Casimir bounds for Ni₁₀Fe₂ as a 12-site fragment of the simple cubic lattice

Sites 1, 2, 3, 4, 6, 7, 9, 10, 11, 12 are Ni²⁺ (s = 1); sites 5, 8 are Fe³⁺ (s = 5/2). H = Σ J Sᵢ·Sⱼ over 16 bonds (model values, cm⁻¹):
J = 20 on 1–2, 2–3, 2–6, 7–11, 10–11, 11–12
J = 10 on 1–5, 3–8, 4–5, 5–6, 5–7, 5–10, 6–8, 7–8, 8–9, 8–12
Bound E₀, the lowest of its 2,125,764 energies, by splitting H into solvable pieces.

Bounds are rounded outwards (lower ones down, upper ones up). Gaps, the slack and its shares come from the printed numbers.

If H is a sum of pieces, E₀ is at least the sum of their lowest eigenvalues. S(A) sums the spins on the sites A, so S(A)² = Σ s(s+1) + 2Σ Sᵢ·Sⱼ. Two such spins of sizes a and b, coupled to c (written a ⊗ b → c), have S(A)·S(B) = [c(c+1) − a(a+1) − b(b+1)]/2. Images are under the 4 symmetries generated by (1 3)(4 9)(5 8)(10 12) and (1 10)(2 11)(3 12)(6 7).

Minimizing each bond, E₀ ≥ −6×20×1×(1 + 1) − 10×10×1×(5/2 + 1) = −590. That would need S₅·S(1,4,6,7,10) = −5×3.5 = −17.5, below its minimum −15.

A star is a site with some of its neighbours. A linear program shares the couplings among stars:
  10 S₅·S(1,4,6,7,10) ≥ −10×(5/2)×(5 + 1) = −150; likewise S₈·S(3,6,7,9,12)
  20 S₂·S(1,3,6) ≥ −20×1×(3 + 1) = −80; likewise S₁₁·S(7,10,12)
So E₀ ≥ −2×150 − 2×80 = −460. Bicliques such as S(1,6)·S(2,5) gain nothing.

Any state's mean energy bounds E₀ from above. A collinear state with 2, 5, 8, 11 down satisfies every bond and gives −10×25 − 6×20 = −370. In a coupled state Sᵢ acts as gᵢS(A) (projection theorem), with g = 1 at first. Joining A to B adds the energy K times the product S(A)·S(B), where K = Σ J gᵢgⱼ over the bonds between them:
  Align S(1,3,6) to 3: g = 1/3.
  Align S(4,9) to 2: g = 1/2.
  Align S(5,8) to 5: g = 1/2.
  Align S(7,10,12) to 3: g = 1/3.
  S(1,3,6) with S₂, 3 ⊗ 1 → 2: product (6 − 12 − 2)/2 = −4, K = 3×20×(1/3) = 20, energy −80; g scales by (12 − 4)/6 = 4/3 and −1/3.
  S(1,2,3,6) with S(4,9), 2 ⊗ 2 → 4: product (20 − 6 − 6)/2 = 4, K = 0, energy 0; g scales by 1/2 and 1/2.
  S(7,10,12) with S₁₁, 3 ⊗ 1 → 2: product (6 − 12 − 2)/2 = −4, K = 3×20×(1/3) = 20, energy −80; g scales by (12 − 4)/6 = 4/3 and −1/3.
  S(1,2,3,4,6,9) with S(7,10,11,12), 4 ⊗ 2 → 6: product (42 − 20 − 6)/2 = 8, K = 0, energy 0; g scales by (20 + 8)/42 = 2/3 and 1/3.
  S(1,2,3,4,6,7,9,10,11,12) with S(5,8), 6 ⊗ 5 → 1: product (2 − 42 − 30)/2 = −35, K = 8×10×(4/27)×(1/2) + 2×10×(1/6)×(1/2) = 205/27, energy −7175/27.
So E₀ ≤ −2×80 − 7175/27 = −11495/27, with S = 1.

method | certified E₀ | relative gap to −443.15
16 bonds | ≥ −590.00 | 33%
+ 72 stars | ≥ −460.00 | 3.8%
+ 5 bicliques | ≥ −460.00 | 3.8%
+ mixtures of S(A)², S(B)², S(A)·S(B) on pairs, ≤ 6 connected sites, stars or bicliques (0.3 s) | ≥ −460.00 | 3.8%
SDP, ⟨O†O⟩ ≥ 0 for O linear in the spins (23 moments, <0.1 s) | ≥ −658.34 | 49%
SDP, O quadratic (630 moments, 0.7 s) | ≥ −444.78 | 0.37%
collinear | ≤ −370.00 | 17%
coupled | ≤ −425.74 | 3.9%
matrix-product state (80 multiplets kept, S = 1, 1 s) | ≤ −443.15 | 0

Uncertified ⟨Sᵢ·Sⱼ⟩, averaged over images, in the matrix-product state (coupled state in brackets): −1.32 (−1.33) on 1–2, −2.90 (−2.59) on 1–5, −1.23 (−1.33) on 2–6, −3.16 (−2.92) on 4–5, −2.73 (−2.59) on 5–6. The last split's slack, −443.15 + 460 = 16.85, divides among its pieces by how far their means in that state (from unrounded correlations) exceed their minima:
piece | mean | minimum | share with images
10 S₅·S(1,4,6,7,10) | −144.27 | −150 | 68%
20 S₂·S(1,3,6) | −77.3 | −80 | 32%